Weighted clusters for the transverse-field Ising model on the J₁–J₂ face-centred cubic lattice, J = (1, −1), h = 8

Spins 1/2 with Pauli matrices X, Y, Z sit on the infinite J₁–J₂ face-centred cubic lattice. Its 3D cell has one site (A), and A(1,0,0) is A shifted by (1,0,0) cells. Each cell's nine bonds form two symmetry classes:
class 1, J₁ = 1: A–A(1,0,0), A–A(0,1,0), A–A(0,0,1), A–A(1,−1,0), A–A(1,0,1), A–A(0,1,1) (first neighbours, making a connected net)
class 2, J₂ = −1: A–A(1,1,1), A–A(1,−1,1), A–A(1,−1,−1) (second neighbours, making separate nets)
H = Σ J ZᵢZⱼ − h Σ Xᵢ counts each bond once, with h = 8. Bound the ground-state energy per site, e.

Bounds are rounded outwards (lower ones down, upper ones up). Unless stated otherwise, gaps and percentages come from the printed numbers.

Let z₁, z₂ be the means of ⟨ZZ⟩ over each class and x that of ⟨X⟩ over the sites. Then e = 6z₁ − 3z₂ − 8x. A site's X term anticommutes with its half of its bonds, of norm 9. Their squares add, so e ≥ −√(8² + 9²) ≥ −12.0416.

Any state bounds e from above. These repeat a unit along the given cell vectors, perhaps with commuting or disjoint gates on top, so that interval arithmetic can evaluate them on the infinite lattice.
optimized unit | repeated by | e ≤
two unentangled spins | (1,0,0) (1,−1,1) (0,1,1) | −8.2 + 10⁻⁶
two spins with 18 commuting gates exp(−iθSᶻSᶻ), one a bond, in local axes | (1,0,0) (1,−1,1) (0,1,1) | −8.3215
one 16-site cluster | (3,−1,1) (1,1,3) (0,2,0) | −8.2434
one 16-site cluster joined by four 4-site gates | (3,−1,1) (1,1,3) (0,2,0) | −8.2654

For Anderson's cluster bound, spread one cell's total couplings, 6 for z₁, −3 for z₂ and −8 for x, over the matching terms in a cluster, to make an operator W. Averaged over its symmetry copies, ⟨W⟩ = e in the ground state, so e ≥ λ for its lowest eigenvalue λ. The weights can be tuned, and other terms added with weights that cancel over equivalent places, since neither changes that average. These are six of 50 clusters tried with tuned weights, each the best trade-off of bound and simplicity in its size range, except II, picked as a weaker contrast:
I, a tetrahedron with one of its 36 neighbours: A, A(1,0,0), A(0,0,−1), A(0,−1,−1), A(−1,0,−1)
II, a 6-site simplex: A, A(1,0,0), A(0,0,−1), A(1,−1,0), A(0,−1,−1), A(1,−1,−1)
III, a class-1 tetrahedron with three of its 36 neighbours: A, A(1,0,0), A(0,1,0), A(0,0,−1), A(−1,1,0), A(−1,0,−1), A(−1,1,−1)
IV, a 5-site simplex with four of its 38 neighbours: A, A(1,0,0), A(0,0,−1), A(1,−1,0), A(0,−1,−1), A(0,1,0), A(0,−1,0), A(1,0,1), A(−1,0,−1)
V, a 5-site simplex with six of its 38 neighbours: A, A(1,0,0), A(0,0,−1), A(1,−1,0), A(0,−1,−1), A(1,−1,−1), A(−1,1,1), A(0,1,0), A(0,−1,0), A(1,0,1), A(−1,0,−1)
VI, a 5-site simplex with eight of its 38 neighbours: A, A(1,0,0), A(0,0,−1), A(1,−1,0), A(0,−1,−1), A(0,1,0), A(0,−1,0), A(1,0,1), A(−1,0,−1), A(1,1,1), A(1,−1,1), A(−1,1,−1), A(−1,−1,−1)

The table has certified lower bounds on e, with the number of free weights in brackets. The gap is from a row's best bound to the best trial state's energy, relative to that energy's magnitude, 8.3215.
cluster | sites | bonds by class | equal weights | tuned weights | added pair terms | added three-site terms | gap | seconds
I | 5 | 8+1 | −9.9480 | −9.2693 (7) | −9.2100 (15) | −9.2042 (38) | 11% | 0.1
II | 6 | 12+3 | −9.3873 | none free | none free | none free | 13% | <0.1
III | 7 | 15+3 | −9.3732 | −9.1246 (5) | −9.0719 (11) | −9.0700 (40) | 9.0% | 0.3
IV | 9 | 20+6 | −9.0749 | −8.9380 (6) | −8.8662 (14) | −8.8586 (59) | 6.5% | 1
V | 11 | 24+8 | −9.0033 | −8.8447 (11) | −8.7592 (31) | −8.7456 (140) | 5.1% | 31
VI | 13 | 32+10 | −9.2155 | −8.7464 (10) | −8.6051 (33) | not run | 3.4% | 13
On VI, tuned weights close 52% of the gap from −9.2155 and added pair terms 16%. The 5 sites of I beat the 6 of II by 0.1831.

Number the sites of VI from 1 to 13. Each row's terms share its weight evenly.
for | terms | equal weight | mean in a ground state of that W | tuned weight
z₁ | 1–2, 1–3, 1–4, 1–5 | 0.75 | −0.021 | 2.5
z₁ | 1–6, 1–7, 1–8, 1–9 | 0.75 | −0.623 | 1.4
z₁ | 2–3, 2–4, 3–5, 4–5 | 0.75 | −0.274 | 0.8
z₁ | 2–6, 2–8, 3–6, 3–9, 4–7, 4–8, 5–7, 5–9 | 1.5 | −0.042 | 1.4
z₁ | 2–10, 3–12, 4–11, 5–13 | 0.75 | −0.081 | 0
z₁ | 6–10, 6–12, 7–11, 7–13, 8–10, 8–11, 9–12, 9–13 | 1.5 | −0.476 | −0.1
z₂ | 1–10, 1–11, 1–12, 1–13 | −1.2 | 0.536 | −2.7
z₂ | 2–5, 3–4 | −0.6 | 0.336 | −0.2
z₂ | 6–8, 6–9, 7–8, 7–9 | −1.2 | 0.591 | −0.1
x | 1 | −8/13 | 0.542 | −4.6
x | 2, 3, 4, 5 | −32/13 | 0.897 | −1.4
x | 6, 7, 8, 9 | −32/13 | 0.665 | −0.5
x | 10, 11, 12, 13 | −32/13 | 0.794 | −1.5
Equal weights let z₁ be −0.623 on 1–6 but −0.021 on the equivalent 1–2. Tuning gives these two terms the weights 0.35 and 0.63, and both means become −0.141 in a mixture of the tuned W's lowest states. With these rounded weights, interval Cholesky factorization proves W ≥ −8.7504, so e ≥ −8.7504. The table's −8.7464 comes from a separate certificate, with the weights tuned to seven decimals.

That optimum still tells apart operators that the lattice makes equivalent. Added terms equalize the sets (a), (b) and (c) in turn, each the best of up to four tried, using seven of the 23 further free weights.
set | added terms | mean just before its turn | weight
(a) | Y₁Y₂, Y₁Y₄, Y₁Y₃, Y₁Y₅ | 0.088 | 0.54
(a) | Y₁Y₆, Y₁Y₈, Y₁Y₇, Y₁Y₉ | 0.051 | −1.71
(a) | Y₂Y₃, Y₂Y₄, Y₃Y₅, Y₄Y₅ | 0.138 | 0.47
(a) | Y₂Y₈, Y₃Y₆, Y₄Y₈, Y₅Y₇, Y₂Y₆, Y₄Y₇, Y₃Y₉, Y₅Y₉ | 0.180 | 0.97
(a) | Y₂Y₁₀, Y₄Y₁₁, Y₃Y₁₂, Y₅Y₁₃ | 0.082 | 0.08
(a) | Y₆Y₁₀, Y₇Y₁₁, Y₈Y₁₀, Y₉Y₁₂, Y₈Y₁₁, Y₆Y₁₂, Y₇Y₁₃, Y₉Y₁₃ | 0.042 | −0.35
(b) | Z₆Z₇, Z₈Z₉ | 0.215 | −0.18
(b) | Z₁₀Z₁₁, Z₁₀Z₁₂, Z₁₁Z₁₃, Z₁₂Z₁₃ | 0.307 | 0.18
(c) | Z₃Z₁₁, Z₅Z₁₀, Z₄Z₁₂, Z₂Z₁₃ | −0.115 | −0.17
(c) | Z₆Z₁₁, Z₇Z₁₀, Z₉Z₁₀, Z₉Z₁₁, Z₇Z₁₂, Z₈Z₁₂, Z₆Z₁₃, Z₈Z₁₃ | −0.076 | 0.17
The 13 earlier weights are now 2.27, 0.55, 1, 1.86, 0.2, 0.12, −2.76, 0.08, −0.32, −4.25, −1.27, −1.44, −1.04. With this rounding, W ≥ −8.6155, so e ≥ −8.6155, a gain of 0.1349. With unrounded weights, the three steps bring 92%, 6% and 3% of the gain (101% in all, owing to rounding). The table's −8.6051 comes from a separate certificate, with all 33 free weights tuned to seven decimals.

The best lower bound is the table's entry for VI with added pair terms, whose certificate isn't printed. So −8.6051 ≤ e ≤ −8.3215, which is 0.1215 to 0.4051 below the unentangled state's −8.2.
uncertified mean | optimum of cluster VI | best trial state | difference × coefficient in e
z₁ | −0.1156 | −0.1012 | 0.0864
z₂ | 0.2967 | 0.2451 | 0.1548
x | 0.8776 | 0.8724 | 0.0416
The last column adds up to 0.2828, which differs from cluster VI's gap of 0.2836 owing to rounding.

Retuning cluster V, without added terms, at other values of h gives these bounds, beside its uncertified means:
h | e ≥ | z₁ | z₂ | x
2 | −5.2044 | −0.32 | 0.96 | 0.21
4 | −5.8922 | −0.27 | 0.77 | 0.50
6 | −7.1858 | −0.19 | 0.49 | 0.77
10 | −10.6488 | −0.11 | 0.25 | 0.92
12 | −12.5216 | −0.09 | 0.20 | 0.95
16 | −16.3687 | −0.07 | 0.14 | 0.97
Used as a trial state at another h, the original ground state has energy e + (−x)(h − 8), which can't be below that row's bound. Since e ≤ −8.3215, h = 4 gives x ≥ (−5.8922 + 8.3215)/4 ≥ 0.607.